Moment hierarchy for the spin-2 Heisenberg model on the star lattice, J = (1, 1)

Spins 2 sit on the infinite star lattice (3.12²). Its 2D cell has six sites (A1 to A6), and A6(0,−1) is A6 shifted by (0,−1) cells. Each cell's nine bonds form two symmetry classes:
class 1, J₁ = 1: A1–A2, A1–A3, A2–A3, A4–A5, A4–A6, A5–A6 (making triangles)
class 2, J₂ = 1: A1–A6(0,−1), A2–A4, A3–A5(−1,0) (making dimers)
H = Σ J Sᵢ·Sⱼ counts each bond once, with ħ = 1. Bound the ground-state energy per site, e.

Bounds and proved ranges are rounded outwards (lower ends down, upper ends up), and a tiny safety margin can shift even round values. Gaps and percentages come from the printed numbers.

Let c₁, c₂ be the means of ⟨S·S⟩ over each class. Then e = c₁ + 0.5 c₂. Adding angular momenta shows c₂ ≥ −6 on a bond and 3c₁ ≥ −9 on a triangle (A1, A2, A3). Multiplying by 0.5 and 1/3 and summing gives e ≥ −6.0000.

Any state bounds e from above. These repeat a unit along the given cell vectors, perhaps with commuting or disjoint gates on top, so that interval arithmetic can evaluate them on the infinite lattice.
optimized unit | repeated by | e ≤
six unentangled spins | (1,0) (0,1) | −4 + 10⁻⁶
six spins with 9 commuting gates exp(−iθSᶻSᶻ), one a bond, in local axes | (1,0) (0,1) | −4.5197
one 6-site cluster | (1,0) (0,1) | −4.4311
two 6-site clusters joined by four 2-site gates | (1,0) (1,−2) | −4.6925

The matrix ⟨P†Q⟩ over any list of operators is positive semidefinite in every state. A ground state averaged over symmetries keeps its energy, so entries can be equated under translations and 12 point operations, and many vanish or coincide by spin symmetries and time reversal. Optimizing over the remaining entries, or moments, is a semidefinite program, whose dual certificate is verified in interval arithmetic. The list is centred on A1, with 1 included, and reach is the sum of an operator's sites' distances from the centre, in bonds. For example, with A1, A2, A6(0,−1) as sites 0 to 2, the matrix's real part, summed over components, includes
P \ Q | S₀ | S₁ | S₂ | iS₀×S₁ | iS₀×S₂
S₀ | 6 | c₁ | c₂ | −c₁ | −c₂
S₁ | c₁ | 6 | ⟨S₁·S₂⟩ | c₁ | 0
S₂ | c₂ | ⟨S₁·S₂⟩ | 6 | 0 | c₂
iS₀×S₁ | −c₁ | c₁ | 0 | 36 − c₁ − ⟨(S₀·S₁)²⟩ | 6⟨S₁·S₂⟩ − Re⟨(S₀·S₁)(S₀·S₂)⟩
iS₀×S₂ | −c₂ | 0 | c₂ | 6⟨S₁·S₂⟩ − Re⟨(S₀·S₁)(S₀·S₂)⟩ | 36 − c₂ − ⟨(S₀·S₂)²⟩

rung | operators added (how many) | moments | e ≥ | relative gap to −4.6925 | uncertified c₁, c₂ | seconds
1 | Sᵢ to reach 1 (4) | 3 | −6.0001 | 28% | −3.00, −6.00 | <0.1
2 | Sᵢ to reach 8 (81) | 99 | −6.0001 | 28% | −3.00, −6.00 | <0.1
3 | Sᵢ·Sⱼ on bonds to reach 12 (64) | 208 | −6.0001 | 28% | −3.00, −6.00 | 0.1
4 | Sᵢ×Sⱼ on bonds to reach 14 (85) | 491 | −5.0012 | 6.6% | −2.50, −5.01 | 0.7
5 | rank-2 SᵢSⱼ on bonds to reach 12 (64) | 491 | −5.0012 | 6.6% | −2.50, −5.01 | 0.9
6 | products of spins two steps apart to reach 5 (48) | 928 | −4.9609 | 5.7% | −2.49, −4.95 | 1
7 | three-spin products to reach 5 (40) | 1363 | −4.8975 | 4.4% | −2.43, −4.94 | 3
8 | Sᵢ·Sⱼ on bonds to reach 16 (110); Sᵢ×Sⱼ on bonds to reach 16 (110); rank-2 SᵢSⱼ on bonds to reach 16 (110); products of spins two steps apart to reach 15 (390); three-spin products to reach 14 (216) | 4960 | −4.8909 | 4.2% | −2.42, −4.93 | 88
Rank 2 is the symmetric traceless part of the tensor product, and pairs two steps apart get all three products. Three-spin products live on connected triples, as Sᵢ(Sⱼ·Sₖ) and Sᵢ·(Sⱼ×Sₖ).

Starting from rung 7's −4.8975, each group of operators is either dropped or extended by one shell, and the extensions' gains were used to choose rung 8:
operators | e ≥ if dropped | next reach (how many) | moments | e ≥ if extended
Sᵢ | −4.9392 | not run | – | –
Sᵢ·Sⱼ on bonds | −4.9108 | 13 (80) | 1415 | −4.8974
Sᵢ×Sⱼ on bonds | −4.9519 | 15 (104) | 1480 | −4.8969
rank-2 SᵢSⱼ on bonds | −4.8975 | 13 (80) | 1415 | −4.8975
products of spins two steps apart | −4.9069 | 6 (72) | 1502 | −4.8958
three-spin products | −4.9609 | 6 (64) | 1596 | −4.8950
Dropping three-spin products costs most, 0.0634 or 31% of that rung's gap. Of the extensions that were run, that of three-spin products gains most, 0.0025 or 1.2% of that rung's gap.

Rung 8 raises the −6.0000 worked out above to −4.8909, with a separate certificate that isn't printed. So −4.8909 ≤ e ≤ −4.6925, which is 0.6925 to 0.8909 below the unentangled state's −4. Minimizing and maximizing a mean under rung 7 and e ≤ −4.6925 bounds it too.
symmetry-averaged mean | rung 8, uncertified | best trial state | proved range
c₁ | −2.424 | −2.320 | −2.736 to −1.918
c₂ | −4.934 | −4.744 | −5.548 to −3.913
S·S on A1–A4 (2 steps) | 1.865 | not run | 1.314 to 2.081
S·S on A1–A5 (3 steps) | −0.908 | not run | −4.189 to 2.349
S·S on A1–A2(0,−1) (3 steps) | −1.756 | not run | −2.404 to −0.156
S·S on A1–A2(−1,0) (4 steps) | 0.885 | not run | ≥ −2.175
S·S on A1–A1(0,1) (4 steps) | 0.730 | not run | not run

At other values of J₂, rung 7 and a state with commuting gates, its repeating unit and angles chosen afresh for each row, give these bounds, beside the rung's uncertified means:
J₂ | e ≥ | e ≤ | relative gap | c₁ | c₂ | S·S on A1–A4
0.25 | −3.2388 | −2.9342 | 10% | −2.82 | −3.38 | 1.48
0.5 | −3.7286 | −3.4251 | 8.9% | −2.65 | −4.30 | 1.78
0.75 | −4.2938 | −3.9584 | 8.5% | −2.53 | −4.70 | 1.85
1.25 | −5.5257 | −5.0996 | 8.4% | −2.34 | −5.10 | 1.86
1.5 | −6.1710 | −5.6923 | 8.4% | −2.26 | −5.22 | 1.84
2 | −7.4977 | −6.9030 | 8.6% | −2.12 | −5.38 | 1.79